Ground state of a quantum graph with one independent loop and seven Dirichlet ends

The wires are AB, AD, BC, BE, CF, DG, FH, GI, HI, AO, CO, DO, FO, GO, HO, IO of length 1. On each, the Hamiltonian is −d²/dx². At an end marked O, ψ = 0. At the vertices A to I, ψ is continuous and its outgoing slopes add up to zero. Bound the lowest level λ₁.

Bounds are rounded outwards (lower ones down, upper ones up), and the tabulated energies are rounded up. Gaps come from the printed bounds.

The total length is 16, and cutting BE would isolate a part from O, so rearrangement onto an interval with one free end gives λ₁ ≥ π²/1024 ≥ 0.00963.

The torsion function w solves −w″ = 1. Its vertex values, named after the vertices, obey Σ(own − neighbour's)/ℓ = Σℓ/2, summed over a vertex's wires, of lengths ℓ:

6A − 2B − 2D = 3
−2A + 6B − 2C − 2E = 3
−2B + 6C − 2F = 3
−2A + 6D − 2G = 3
−2B + 2E = 1
−2C + 6F − 2H = 3
−2D + 6G − 2I = 3
−2F + 6H − 2I = 3
−2G − 2H + 6I = 3

So (A, B, C, D, E, F, G, H, I) = (123, 181, 123, 101, 210, 101, 93, 93, 91)/58.

wire | ℓ | w, with x from the first end | maximum | ∫w | ∫w²
AB | 1 | 123/58 + 3x/2 − x²/2 | 3.121 at B | 2.7040 | 7.3965
AD | 1 | 123/58 + 7x/58 − x²/2 | 2.128 at x = 7/58 | 2.0144 | 4.0711
BC | 1 | 181/58 − x/2 − x²/2 | 3.121 at B | 2.7040 | 7.3965
BE | 1 | 181/58 + x − x²/2 | 105/29 at E | 3.4540 | 11.9525
CF | 1 | 123/58 + 7x/58 − x²/2 | 2.128 at x = 7/58 | 2.0144 | 4.0711
DG | 1 | 101/58 + 21x/58 − x²/2 | 1.807 at x = 21/58 | 1.7557 | 3.0856
FH | 1 | 101/58 + 21x/58 − x²/2 | 1.807 at x = 21/58 | 1.7557 | 3.0856
GI | 1 | 93/58 + 27x/58 − x²/2 | 1.712 at x = 27/58 | 1.6695 | 2.7889
HI | 1 | 93/58 + 27x/58 − x²/2 | 1.712 at x = 27/58 | 1.6695 | 2.7889
AO | 1 | 123/58 − 47x/29 − x²/2 | 2.121 at A | 1.1437 | 1.6842
CO | 1 | 123/58 − 47x/29 − x²/2 | 2.121 at C | 1.1437 | 1.6842
DO | 1 | 101/58 − 36x/29 − x²/2 | 1.741 at D | 0.9540 | 1.1642
FO | 1 | 101/58 − 36x/29 − x²/2 | 1.741 at F | 0.9540 | 1.1642
GO | 1 | 93/58 − 32x/29 − x²/2 | 1.603 at G | 0.8851 | 0.9990
HO | 1 | 93/58 − 32x/29 − x²/2 | 1.603 at H | 0.8851 | 0.9990
IO | 1 | 91/58 − 31x/29 − x²/2 | 1.569 at I | 0.8678 | 0.9596

For a positive function, the least value of −w″/w is a lower bound (Barta), so λ₁ ≥ 1/max w ≥ 0.2761. As a trial state, w gives λ₁ ≤ ∫w/∫w² ≈ 26.575/55.291, at most 0.4807.

Grounding one more vertex (ψ = 0 there) gives a lowest level of at most λ₂. The new torsion function peaks at 2.307 for A, 1.546 for B, 2.307 for C, 3.159 for D, 13/8 for E, 3.159 for F, 3.436 for G, 3.436 for H and 7/2 for I. With B grounded it has A = 87/94, C = 87/94, D = 60/47, E = 1/2, F = 60/47, G = 66/47, H = 66/47, I = 135/94 and peaks on GI and on HI, so Barta gives λ₂ ≥ 0.646.

With more digits, the energy of w is 26.5747/55.2909 ≈ 0.48063, and its variance is 16/55.2909 − 0.48063² ≈ 0.05837. Temple's bound is 0.48063 − 0.05837/(0.646 − 0.48063), so λ₁ ≥ 0.1276, no better than Barta's 0.2761. Each further step solves −v″ = w and replaces w by v. The table gives its energy and variance, and Temple's bound both with λ₂ ≥ 0.646 and with λ₂ ≥ 0.912, which an exact count of levels proves.

step | upper | variance | lower, with 0.646 | with 0.912 | smaller gap/upper | time so far
1 | 0.48064 | 0.05837 | 0.1276 | 0.3453 | 28% | <1 ms
2 | 0.44231 | 0.005337 | 0.4161 | 0.4309 | 2.6% | 2 ms
3 | 0.43373 | 0.0012 | 0.4280 | 0.4312 | 0.58% | 3 ms
4 | 0.43179 | 0.00027 | 0.43052 | 0.43122 | 0.13% | 6 ms

With the bound on λ₂ at 2.11 times the last energy, this converges slowly. On a wire of length ℓ, a solution of energy k² is fixed by its end values, which allows an exact count. The number of levels below k² is Σ⌊kℓ/π⌋ plus the number of negative Gaussian pivots of the vertex matrix with diagonal Σ cot kℓ and off-diagonals −1/sin kℓ.

Here every kℓ is below π, so only the pivots count.

k | pivots, A to I | count
0.6566 | 3.89, 3.20, 3.05, 3.01, 0.163, 1.60, 2.22, 1.91, 0.018 | 0
0.6567 | 3.89, 3.20, 3.05, 3.01, 0.163, 1.60, 2.22, 1.90, −0.0059 | 1

The count alone gives 0.43112 ≤ λ₁ ≤ 0.43126. The iteration's best lower bound is sharper, so in all 0.43122 ≤ λ₁ ≤ 0.43126.